A waveguide of width 3 with two bulges

x | 0 | 2 | 6 | 9 | 11 | 12 | 14 | 16 | 22 | 23 | 29
ceiling | 3 | −1 | −1 | 0 | −2 | −3 | −5 | −6 | −6 | −3 | −3
floor | 0 | −2 | −4 | −5 | −7 | −6 | −7 | −7 | −7 | −7 | −6

Two hard walls run straight between these heights, and level beyond them. Bound the eigenvalues λₙ of −∇² below the continuum.

Bounds are rounded outwards (lower ones down, upper ones up), and all levels with the potential V are rounded down. Gaps and percentages come from the printed numbers.

The continuum's edge is π²/9 = 1.096623. A cross-section of width w costs at least V = π²/w², so the lowest level of −f″ + Vf is a lower bound. Trial states f(x) times the local transverse ground state instead see W = V + (π²(a² + ab + b²)/3 + (a − b)²/4)/w², where a and b are the floor's and ceiling's slopes. So every level of −f″ + Wf is an upper bound (Born–Huang).

x | w | a, b | Ww²
0 to 2 | 3 to 1 | −1, −2 | 10π²/3 + 1/4 = 33.15
2 to 6 | 1 to 3 | −1/2, 0 | 13π²/12 + 1/16 = 10.75
6 to 9 | 3 to 5 | −1/3, 1/3 | 28π²/27 + 1/9 = 10.35
9 to 11 | 5 | −1, −1 | 2π² = 19.74
11 to 12 | 5 to 3 | 1, −1 | 4π²/3 + 1 = 14.16
12 to 14 | 3 to 2 | −1/2, −1 | 19π²/12 + 1/16 = 15.69
14 to 16 | 2 to 1 | 0, −1/2 | 13π²/12 + 1/16 = 10.75
16 to 22 | 1 | 0, 0 | π² = 9.870
22 to 23 | 1 to 4 | 0, 3 | 4π² + 9/4 = 41.73
23 to 29 | 4 to 3 | 1/6, 0 | 109π²/108 + 1/144 = 9.968

At the energy edge − κ², the solution that decays on the left starts with f′/f = κ. By Sturm, a level lies lower exactly if f has a node or ends with f′/f < −κ. In unit steps, integrate with each step's least V at κ = 0.73, and with its largest W at κ = 0.39. The integration carries unrounded values.

to x | w there | least V | f′/f | largest W | f′/f
1 | 2 | 1.097 | 0.730 | 8.287 | 2.692
2 | 1 | 2.467 | 1.327 | 33.149 | 5.7
3 | 3/2 | 4.386 | 1.940 | 10.755 | 3.136
4 | 2 | 2.467 | 1.410 | 4.780 | 1.976
5 | 5/2 | 1.579 | 1.053 | 2.689 | 1.359
6 | 3 | 1.097 | 0.794 | 1.721 | 0.948
7 | 11/3 | 0.734 | 0.545 | 1.150 | 0.604
8 | 13/3 | 0.526 | 0.326 | 0.770 | 0.255
9 | 5 | 0.395 | 0.109 | 0.551 | −0.155
10 | 5 | 0.395 | −0.062 | 0.790 | −0.380
11 | 5 | 0.395 | −0.259 | 0.790 | −0.908
12 | 3 | 0.395 | −0.603 | 1.573 | −1.578
13 | 5/2 | 1.097 | −0.307 | 2.510 | node
14 | 2 | 1.579 | 0.605 | 3.922 | –
15 | 3/2 | 2.467 | 1.313 | 4.780 | –
16 | 1 | 4.386 | 1.940 | 10.755 | –
17 | 1 | 9.870 | 3.048 | 9.870 | –
18 | 1 | 9.870 | 3.051 | 9.870 | –
19 | 1 | 9.870 | 3.051 | 9.870 | –
20 | 1 | 9.870 | 3.051 | 9.870 | –
21 | 1 | 9.870 | 3.051 | 9.870 | –
22 | 1 | 9.870 | 3.051 | 9.870 | –
23 | 4 | 0.617 | 0.776 | 41.728 | –
24 | 23/6 | 0.617 | 0.470 | 0.678 | –
25 | 11/3 | 0.672 | 0.395 | 0.741 | –
26 | 7/2 | 0.734 | 0.405 | 0.814 | –
27 | 10/3 | 0.806 | 0.457 | 0.897 | –
28 | 19/6 | 0.888 | 0.531 | 0.994 | –
29 | 3 | 0.984 | 0.614 | 1.108 | –

The first ends above −0.73 with no node, so no level is below 0.5637. The second has a node, so λ₁ ≤ 0.9446. These and finer steps give these levels, where with V only the first is a bound:

step | levels with V | with W
1 | 0.5768, 0.8775, 1.0297 | 0.9426, 1.0366
1/4 | 0.6145, 0.9162 | 0.8609, 0.9868
1/32 | 0.6283, 0.9303 | 0.8418, 0.9745

Cutting off a lead 1.5 widths down with a Robin wall of coefficient κ leaves a tail that costs at least its threshold minus κ². So λₙ is at least the smaller of that and the cut region's n-th level, which finite elements bound by Lehmann–Goerisch. The same functions, with tails that decay at the rate κ, give upper bounds. Binding is the edge minus the upper bound.

n | κ | lower | upper | binding/edge | gap/binding
1 | 0.5589 | 0.784141 | 0.784143 | 28.5% | 0.00064%
2 | 0.3576 | 0.968673 | 0.968675 | 11.7% | 0.0016%

Neumann cuts at x = 0 and 29 leave level 3 at or above 1.249, so exactly two levels lie below the edge. Of the binding energies of the first two, in steps of 1/32, V gives 150% and 130%, and W gives 82% and 95%.